Casimir bounds for Fe₁₀Ni₄ as a rhombic dodecahedron

Sites 1, 9, 11, 13 are Ni²⁺ (s = 1); sites 2…8, 10, 12, 14 are Fe³⁺ (s = 5/2). H = Σ J Sᵢ·Sⱼ over 24 bonds (model values, cm⁻¹):
J = 50 on 2–3, 2–7, 3–4, 3–12, 4–5, 5–6, 5–10, 6–7, 7–8, 8–14, 10–14, 12–14
J = 30 on 1–2, 1–4, 1–6, 2–13, 4–11, 6–9, 8–9, 8–13, 9–10, 10–11, 11–12, 12–13
Bound E₀, the lowest of its 4.9×10⁹ energies, by splitting H into solvable pieces.

Bounds, including those in the coupled state's steps, are rounded outwards (lower ones down, upper ones up). Gaps, the slack and its shares come from the printed numbers.

If H is a sum of pieces, E₀ is at least the sum of their lowest eigenvalues. S(A) sums the spins on the sites A, so S(A)² = Σ s(s+1) + 2Σ Sᵢ·Sⱼ. Two such spins of sizes a and b, coupled to c (written a ⊗ b → c), have S(A)·S(B) = [c(c+1) − a(a+1) − b(b+1)]/2. Images are under the 24 symmetries generated by (3 7)(4 6)(8 12)(9 11), (2 4)(5 7)(8 10)(11 13) and (1 13)(4 12)(5 14)(6 8).

Minimizing each bond, E₀ ≥ −12×30×1×(5/2 + 1) − 12×50×(5/2)×(5/2 + 1) = −6510. That would need S₃·S(2,4,12) = −3×8.75 = −26.25, below its minimum −21.25.

A star is a site with some of its neighbours. A linear program shares the couplings among stars:
  30 S₁·S(2,4,6) ≥ −30×1×(15/2 + 1) = −255; likewise S₉·S(6,8,10), S₁₁·S(4,10,12) and S₁₃·S(2,8,12)
  50 S₃·S(2,4,12) ≥ −50×(5/2)×(15/2 + 1) = −1062.5; likewise S₅·S(4,6,10), S₇·S(2,6,8) and S₁₄·S(8,10,12)
So E₀ ≥ −4×255 − 4×1062.5 = −5270. Bicliques such as S(1,3)·S(2,4) gain nothing.

Any state's mean energy bounds E₀ from above. A collinear state with 2, 4, 6, 8, 10, 12 down satisfies every bond and gives −12×312.5 − 12×75 = −4650. In a coupled state Sᵢ acts as gᵢS(A) (projection theorem), with g = 1 at first. Joining A to B adds the energy K times the product S(A)·S(B), where K = Σ J gᵢgⱼ over the bonds between them:
  Align S(1,3,11) to 9/2: g = 2/9 for s = 1 and 5/9 for s = 5/2.
  Align S(2,12) to 5: g = 1/2.
  Align S(4,6,10) to 15/2: g = 1/3.
  Align S(7,9,13,14) to 7: g = 1/7 for s = 1 and 5/14 for s = 5/2.
  S(4,6,10) with S₅, 15/2 ⊗ 5/2 → 5: product (30 − 63.75 − 8.75)/2 = −21.25, K = 3×50×(1/3) = 50, energy −1062.5; g scales by (63.75 − 21.25)/30 = 17/12 and −5/12.
  S(2,12) with S(4,5,6,10), 5 ⊗ 5 → 10: product (110 − 30 − 30)/2 = 25, K = 0, energy 0; g scales by 1/2 and 1/2.
  S(1,3,11) with S(2,4,5,6,10,12), 9/2 ⊗ 10 → 11/2: product (35.75 − 24.75 − 110)/2 = −49.5, K = 2×30×(2/9)×(1/4) + 4×30×(2/9)×(17/72) + 2×50×(1/4)×(5/9) + 50×(17/72)×(5/9) = 9745/324, energy < −1488.8; g scales by (24.75 − 49.5)/35.75 = −9/13 and 22/13.
  S(1…6,10,11,12) with S₈, 11/2 ⊗ 5/2 → 8: product (72 − 35.75 − 8.75)/2 = 13.75, K = 0, energy 0; g scales by (35.75 + 13.75)/72 = 11/16 and 5/16.
  S(1…6,8,10,11,12) with S(7,9,13,14), 8 ⊗ 7 → 1: product (2 − 72 − 56)/2 = −63, K > 38.886, energy < −2449.8.
So E₀ ≤ −1062.5 − 1488.8 − 2449.8 = −5001.1, with S = 1.

method | certified E₀ | relative gap to −5144.9
24 bonds | ≥ −6510.0 | 27%
+ 98 stars | ≥ −5270.0 | 2.4%
+ 12 bicliques | ≥ −5270.0 | 2.4%
+ mixtures of S(A)², S(B)², S(A)·S(B) on pairs, ≤ 6 connected sites, stars or bicliques (0.2 s) | ≥ −5270.0 | 2.4%
SDP, ⟨O†O⟩ ≥ 0 for O linear in the spins (10 moments, <0.1 s) | ≥ −6756.0 | 31%
SDP, O quadratic (251 moments, 0.4 s) | ≥ −5152.5 | 0.15%
collinear | ≤ −4650.0 | 9.6%
coupled | ≤ −5001.1 | 2.8%
matrix-product state (80 multiplets kept, S = 1, 5 s) | ≤ −5144.9 | 0

Uncertified ⟨Sᵢ·Sⱼ⟩, averaged over images, in the matrix-product state (coupled state in brackets): −2.75 (−2.64) on 1–2, −6.93 (−6.75) on 2–3. The last split's slack, −5144.9 + 5270 = 125.1, divides among its pieces by how far their means in that state (from unrounded correlations) exceed their minima:
piece | mean | minimum | share with images
50 S₃·S(2,4,12) | −1038.8 | −1062.5 | 76%
30 S₁·S(2,4,6) | −247.4 | −255 | 24%